Bounds on the pair-binding energy of an open chain of 10 sites in the attractive Hubbard model

The 10 sites have one orbital each, and the nine bonds are 1–2–…–10. The Hamiltonian is H = −t Σ hᵢⱼ + U Σ nᵢ↑nᵢ↓, where hᵢⱼ = Σσ (c†ᵢσ cⱼσ + h.c.) hops along a bond. Here t = 1 and U = −1, so energies are in units of t.

E(N) is the lowest energy of this finite lattice model with N electrons and any spin. We bound Δ = E(10) + E(8) − 2E(9).

Bounds are rounded outwards (lower ones down, upper ones up). Differences and percentages come from the printed numbers.

The one-electron levels are ±1.9190, ±1.6825, ±1.3097, ±0.8308 and ±0.2846, so nine free electrons leave an open shell, with one in the orbital at −0.2846. Site by site, the frontier orbital is (0.42, 0.12, −0.39, −0.23, 0.32, 0.32, −0.23, −0.39, 0.12, 0.42) at −0.2846.

energy | N = 8 | N = 9 | N = 10 | second difference
free electrons | −11.4840 | −11.7686 | −12.0532 | 0.0000
least interaction energy | −4 | −4 | −5 | −1
best determinant found (upper bounds) | −13.139 | −13.778 | −14.553 | −0.136
Lanczos vector (upper bounds) | −13.308 | −13.950 | −14.766 | −0.174

The Lanczos vectors have spins 0, 1/2 and 0. To prove Δ < 0, a lower bound on E(9) must exceed the mean of its neighbours' upper bounds, −14.037. For each N we minimize ⟨H⟩ over moments for which ⟨A†B⟩ is a positive semidefinite matrix and ⟨A†(Σnᵢ − N)⟩ = 0, averaging over the symmetry (1↔10, 2↔9, 3↔8, 4↔7, 5↔6), and verify the dual solution in interval arithmetic. For N = 9 every multiplet has a member with total Sᶻ = ½, so that is fixed too. Rung 0 draws A and B from 1, cᵢσ, nᵢ, nᵢ↑nᵢ↓, cᵢ↑cᵢ↓ and the spins Sᵢ, and each later rung adds a family, all together with adjoints, spin-rotated images and i ↔ j.

rung | added | most moments | seconds | E(8) ≥ | E(9) ≥ | E(10) ≥ | Δ ≥ | Δ ≤
0 | – | 325 | 0.3 | −15.485 | −15.769 | −17.054 | −4.639 | 3.464
1 | nᵢ↓cᵢ↑ on the 10 sites | 465 | 0.3 | −13.458 | −14.121 | −14.933 | −0.491 | 0.168
2 | c†ⱼ↓cᵢ↑cᵢ↓ on the 9 bonds | 889 | 1.0 | −13.441 | −14.085 | −14.908 | −0.449 | 0.096
3 | nᵢcⱼ↑ on the 9 bonds | 1553 | 2.8 | −13.369 | −14.021 | −14.835 | −0.304 | −0.032
4 | c†ᵢσ cⱼσ′ and cᵢσ cⱼσ′ on the 9 bonds | 2169 | 6.9 | −13.366 | −14.019 | −14.833 | −0.299 | −0.036
5 | c†ₖ↓cᵢ↑cᵢ↓ on the 8 pairs i, k two bonds apart | 2880 | 15 | −13.349 | −13.999 | −14.811 | −0.260 | −0.076
6 | nᵢcₖ↑ on the 8 pairs i, k two bonds apart | 3721 | 26 | −13.340 | −13.987 | −14.802 | −0.242 | −0.100

Rung 3 is the first to prove Δ < 0, so no chemical potential makes N = 9 the ground state. Moving one electron between two separate copies that hold 9 each lowers their total energy by 0.100 to 0.242. The last brackets on the three energies are 0.032, 0.037 and 0.036 wide, which makes that on Δ 0.142 wide, or 82% of the trial states' |Δ|.

Rung 5 gives these bounds when it is told less about the sector. With only the mean number fixed, it admits an equal mixture of 8 and 10 electrons, so no list of operators could prove Δ < 0.

rung 5 with | E(8) ≥ | E(9) ≥ | E(10) ≥ | Δ ≥ | Δ ≤
no condition on Sᶻ | −13.349 | −14.132 | −14.811 | −0.260 | 0.190
only ⟨Σnᵢ⟩ = N | −13.350 | −14.132 | −14.811 | −0.261 | 0.190

These are some of the last rung's uncertified moments, with the symmetry-averaged trial states' in brackets.

moment | N = 8 | N = 9 | N = 10
⟨n₁⟩ | 0.591 (0.586) | 0.785 (0.780) | 1.000 (1.000)
⟨n₂⟩ | 1.022 (1.033) | 1.015 (1.022) | 1.000 (1.000)
⟨n₃⟩ | 0.676 (0.663) | 0.835 (0.827) | 1.000 (1.000)
⟨n₄⟩ | 0.919 (0.930) | 0.965 (0.973) | 1.000 (1.000)
⟨n₅⟩ | 0.792 (0.788) | 0.900 (0.898) | 1.000 (1.000)
Σ⟨nᵢ↑nᵢ↓⟩ | 2.075 (2.019) | 2.430 (2.363) | 2.991 (2.927)

Around other electron numbers, rung 4 gives:

N | E(N) ≥ | E(N) ≤ | Δ ≥ | trial Δ | Δ ≤
5 | −9.292 | −9.259 | – | – | –
6 | −10.973 | −10.930 | 0.484 | 0.570 | 0.656
7 | −12.084 | −12.031 | −0.277 | −0.176 | −0.070
8 | −13.366 | −13.308 | 0.513 | 0.635 | 0.751
9 | −14.019 | −13.950 | −0.299 | −0.174 | −0.036
10 | −14.833 | −14.766 | 0.494 | 0.632 | 0.766
11 | −15.019 | −14.950 | −0.299 | −0.174 | −0.036
12 | −15.366 | −15.308 | 0.513 | 0.635 | 0.751
13 | −15.084 | −15.031 | – | – | –